Bounds on the spin states of a tetrahedral d⁵ complex

The cluster has eight orbitals and 11 electrons, with model parameters in eV:
- ion A: orbitals xz, yz, xy, z² and x²−y² at ε = −29.6, with xz, yz and xy raised by 2; U = 8, J = 0.8
- ligand L: orbitals xz, yz and xy at ε = 0; no interaction
Each atom has Σ εᵢnᵢ + U Σ nᵢ↑nᵢ↓, plus Kanamori's (U − 5J/2)nᵢnⱼ − 2J Sᵢ·Sⱼ + J(c†ᵢ↑c†ᵢ↓cⱼ↓cⱼ↑ + h.c.) for each pair of its orbitals. The hopping −t Σσ (c†ᵢσ cⱼσ + h.c.) has t = 1.2 for A(xz)–L(xz), A(yz)–L(yz) and A(xy)–L(xy). Ligand orbitals are named after the d orbitals whose symmetry they share.

E(S) is this finite model's lowest energy with total spin S, measured from −86 eV, the rounded minimum without hopping. Which spin is lowest, and how much of the Hilbert space does a proof need?

Bounds are rounded outwards (lower ones down, upper ones up, after a tiny safety margin that can shift even round values). Unless stated otherwise, differences and percentages come from the printed numbers, and those marked ≤ are rounded up.

Write n(s) for an atom with n electrons and spin s. The atomic multiplets used below are
- A: 5(5/2) at −86; 5(3/2) at −83.354; 5(1/2) at −82.446; 6(2) at −82 and −80; 6(1) at −80.253, −78.8 and −77.560; 6(0) at −78.653 and −76.975; 7(3/2) at −72.4 and −70.4; 7(1/2) at −70
- L: 0 for any filling

Sort the states of spin S into classes by the multiplet on each atom. If a state's parts have lengths xₖ, then ⟨H⟩ ≥ Σ fₖxₖ² − 2Σ τₖₗxₖxₗ, where fₖ is class k's atomic energy and τₖₗ, for l < k, is the norm of the hopping between two classes. So this comparison matrix's lowest eigenvalue bounds E(S) from below. H also conserves the parity of the electron count in each of {A(xz), L(xz)}, {A(yz), L(yz)}, {A(xy), L(xy)}, A(z²) and A(x²−y²), so each parity sector can have its own matrix, and E(S) is at least the least of their bounds. Numerically a lowest state lies in (odd, even, even, even, even) for S = 1/2, (odd, odd, even, odd, even) for S = 3/2 and (odd, odd, odd, odd, odd) for S = 5/2. There the matrix has 33 classes for S = 1/2, 15 classes for S = 3/2 and four classes for S = 5/2, of which the table lists the main ones.

class | A L | f | τ to earlier rows, S = 1/2 | τ to earlier rows, S = 3/2 | τ to earlier rows, S = 5/2 | x² at the bound, S = 5/2 | true weight
1 | 5(5/2) 6(0) | 0 | no such state | no such state | – | 0.902 | 0.902
2 | 5(3/2) 6(0) | 2.646 | no such state | – | no such state | – | –
3 | 5(1/2) 6(0) | 3.554 | – | no such state | no such state | – | –
4 | 6(2) 5(1/2) | 4 | no such state | 1.32 to 2 | no such state | – | –
5 | 6(1) 5(1/2) | 5.747 | 2.04 to 3 | no such state | no such state | – | –
6 | 6(2) 5(1/2) | 6 | no such state | no such state | 2.08 to 1 | 0.096 | 0.096
7 | 6(1) 5(1/2) | 7.2 | no such state | 1.56 to 2 | no such state | – | –
8 | 6(0) 5(1/2) | 7.347 | 1.52 to 3 | no such state | no such state | – | –
9 | 6(1) 5(1/2) | 8.44 | no such state | 1.22 to 2 | no such state | – | –
10 | 6(0) 5(1/2) | 9.025 | 0.719 to 3 | no such state | no such state | – | –
11 | 7(3/2) 4(1) | 13.6 | 1.91 to 5 | no such state | no such state | – | –
12 | 7(3/2) 4(0) | 15.6 | no such state | 1.90 to 4, 1.20 to 7, 0.990 to 9 | no such state | – | –
13 | 7(1/2) 4(0) | 16 | 1.60 to 5, 1.37 to 8 | no such state | no such state | – | –
14 | 7(1/2) 4(1) | 16 | 0.717 to 5, 2.15 to 8 | no such state | no such state | – | –
the rest | … | … | … | … | … | 0.002 | 0.002

With their entries unrounded, the whole matrices' lowest eigenvalues are at least 1.5971, 1.1405 and −0.6791. Next, keep all states below a cut in f. Alone they give an upper bound. Keeping their coupling to the rest, whose own block is replaced by floors from its comparison matrix, gives a lower bound. For S = 5/2 the cuts keep 1, 1, 7, 16 and 37 of 56 states. The last row is a verified diagonalization, and the others took 4.7 s in all.

method | E(1/2) | E(3/2) | E(5/2)
classes by charge alone | ≥ 1.409 | ≥ 0.560 | ≥ −0.950
classes by multiplet | ≥ 1.544 | ≥ 1.121 | ≥ −0.680
classes by multiplet and parity | ≥ 1.597 | ≥ 1.140 | ≥ −0.680
cut at 1 eV | ≥ 1.597 | ≥ 1.140 | [−0.680, 0.001]
cut at 3 eV | ≥ 1.597 | [1.140, 2.646] | [−0.680, 0.001]
cut at 6 eV | [1.597, 2.337] | [1.140, 1.842] | [−0.680, 0.001]
cut at 10 eV | [1.597, 1.955] | [1.140, 1.359] | [−0.680, −0.649]
cut at 16 eV | [1.691, 1.884] | [1.203, 1.235] | [−0.680, −0.649]
all states | [1.7023, 1.7024] | [1.2088, 1.2089] | [−0.6791, −0.6790]

For S = 5/2 the multiplet bound in the sector shown is tight to 10⁻⁶ eV before rounding. The ground state is a sextet, and the quartet is 1887.8 to 1888.0 meV higher. Given its upper bound, the rows down to classes by charge alone already exclude the other spins shown.

With every hopping scaled, the bound by multiplet and parity and a numerical eigenvector give these brackets.

factor | E(1/2) | E(3/2) | E(5/2) | width/|E(5/2)|
0.25 | [3.39720, 3.39814] | [2.52167, 2.52229] | [−0.04482, −0.04481] | ≤0.03%
0.5 | [2.972, 2.985] | [2.1920, 2.1996] | [−0.17717, −0.17716] | ≤0.01%
1.5 | [−0.250, 0.078] | [−0.271, −0.057] | [−1.44007, −1.44006] | ≤0.01%
2 | [−2.441, −1.762] | [−1.951, −1.508] | [−2.39494, −2.39493] | ≤0.01%